Quantum Max Cut on a polyhedron of 4 triangles and 8 quadrilaterals

On 12 qubits, hᵢⱼ = (1 − SWAPᵢⱼ)/2 projects on a singlet. Bound the top eigenvalue λ of Σ hᵢⱼ over the 22 edges 1–2, 1–4, 1–5, 2–3, 2–6, 3–4, 3–6, 3–11, 4–5, 4–12, 5–6, 5–8, 6–7, 7–8, 7–9, 7–11, 8–9, 8–12, 9–10, 10–11, 10–12, 11–12.

Bounds are rounded outwards (lower ones down, upper ones up). Percentages come from the printed bounds, and the share of λ that the matching achieves is rounded down.

Any state's score bounds λ from below. A maximum cut, {1,3,5,7,10,12} | {2,4,6,8,9,11}, misses 1–5, 2–6, 8–9, 10–12, and scores 18/2 as a product state. Singlets on the matching 1–2, 3–11, 4–12, 5–8, 6–7, 9–10 leave 1/4 on the other edges, and score 6 + 16/4 = 10.

From above, a star of d edges has Σh ≤ (d+1)/2, so the positive parts of 2⟨h⟩ − 1 form a fractional matching. Its dual, yᵢ + yⱼ ≥ 1 with y = 1/2 on every vertex, gives λ ≤ (22 + 6)/2 = 14.

Squares of Hermitian operators are nonnegative, and expand by h² = h and {hᵢⱼ, hᵢₖ} = (hᵢⱼ + hᵢₖ − hⱼₖ)/2. Images are under the 8 symmetries generated by (1 2)(3 4)(5 6)(7 8)(11 12), (3 6)(4 5)(7 11)(8 12)(9 10) and (1 9)(2 10)(3 11)(4 7)(5 8)(6 12).
  (8 − 5h₁,₂ − 4(h₁,₄ + h₁,₅))² = 64 − 35h₁,₂ − 30(h₁,₄ + h₁,₅) − 10(h₂,₄ + h₂,₅) − 8h₄,₅, weight 4, 4 images
  (6 − 2(h₁,₄ + h₄,₅) − 3(h₃,₄ + h₄,₁₂))² = 36 − 12(h₁,₄ + h₄,₅) − 16.5(h₃,₄ + h₄,₁₂) − 3(h₁,₃ + h₁,₁₂ + h₃,₅ + h₅,₁₂) − 2h₁,₅ − 4.5h₃,₁₂, weight 9, 8 images
  (3 − 2(h₁,₄ + h₁,₅ + h₄,₅))² = 9 − 6(h₁,₄ + h₁,₅ + h₄,₅), weight 9, 4 images
The weighted sum is ≥ 0, with constant 4×4×64 + 8×9×36 + 4×9×9 = 3940. Dropping non-edges, each coefficient of −h should reach 300:
  1–2, 9–10: 2×4×35 = 280, short by 20 each
  8 edges like 1–4: 4×30 + 9×12 + 9×2 + 9×6 = 300
  3–4, 5–6, 7–11, 8–12: 2×9×16.5 = 297, short by 3 each
  3–6, 4–5, 7–8, 11–12: 4×8 + 2×9×12 + 9×6 = 302
  3–11, 4–12, 5–8, 6–7: 2×9×16.5 = 297, short by 3 each
Since h ≤ 1, λ ≤ (3940 + 64)/300 < 13.3467.

Diagonalization certifies 12.26160 ≤ λ ≤ 12.26161. Measured from the lower end, the stars are 14% off and these squares 8.8%. At level k of a hierarchy, a semidefinite program finds the best sum of squares of degree-k polynomials in Paulis or swaps:
  Pauli level 1 (12 moments): λ ≤ 17.1251, 40% off
  swap level 1 (224 moments): λ ≤ 12.5278, 2.2% off
  Pauli level 2 (224 moments, 0.2 s): λ ≤ 12.3712, 0.89% off
  swap level 1 plus products of two edges (1287 moments, 4 s): λ ≤ 12.26161, <0.001% off

Uncertified ⟨h⟩ at swap level 1 (in brackets, the top eigenstate), for one edge of each symmetry class: 0.86 (0.92) on 1–2, 0.44 (0.38) on 1–4, 0.66 (0.68) on 3–4, 0.51 (0.55) on 3–6, 0.65 (0.61) on 3–11.

Total spin 6 scores 0. For each lower total spin S, the top eigenvalue, and its bound from swap level 1 with ⟨hS²⟩ = S(S+1)⟨h⟩ imposed:
  S = 5, irrep [11,1], dimension 12 − 1 = 11: 3.5; bound 3.513
  S = 4, irrep [10,2], dimension 66 − 12 = 54: 6.447; bound 6.670
  S = 3, irrep [9,3], dimension 220 − 66 = 154: 8.610; bound 9.073
  S = 2, irrep [8,4], dimension 495 − 220 = 275: 10.206; bound 10.836
  S = 1, irrep [7,5], dimension 792 − 495 = 297: 11.516; bound 11.991
  S = 0, irrep [6,6], dimension 924 − 792 = 132: 12.262; bound 12.524
Only S = 0 has a bound reaching λ.

By the printed squares alone, the matching achieves 10/13.3467 ≥ 74.9% of λ.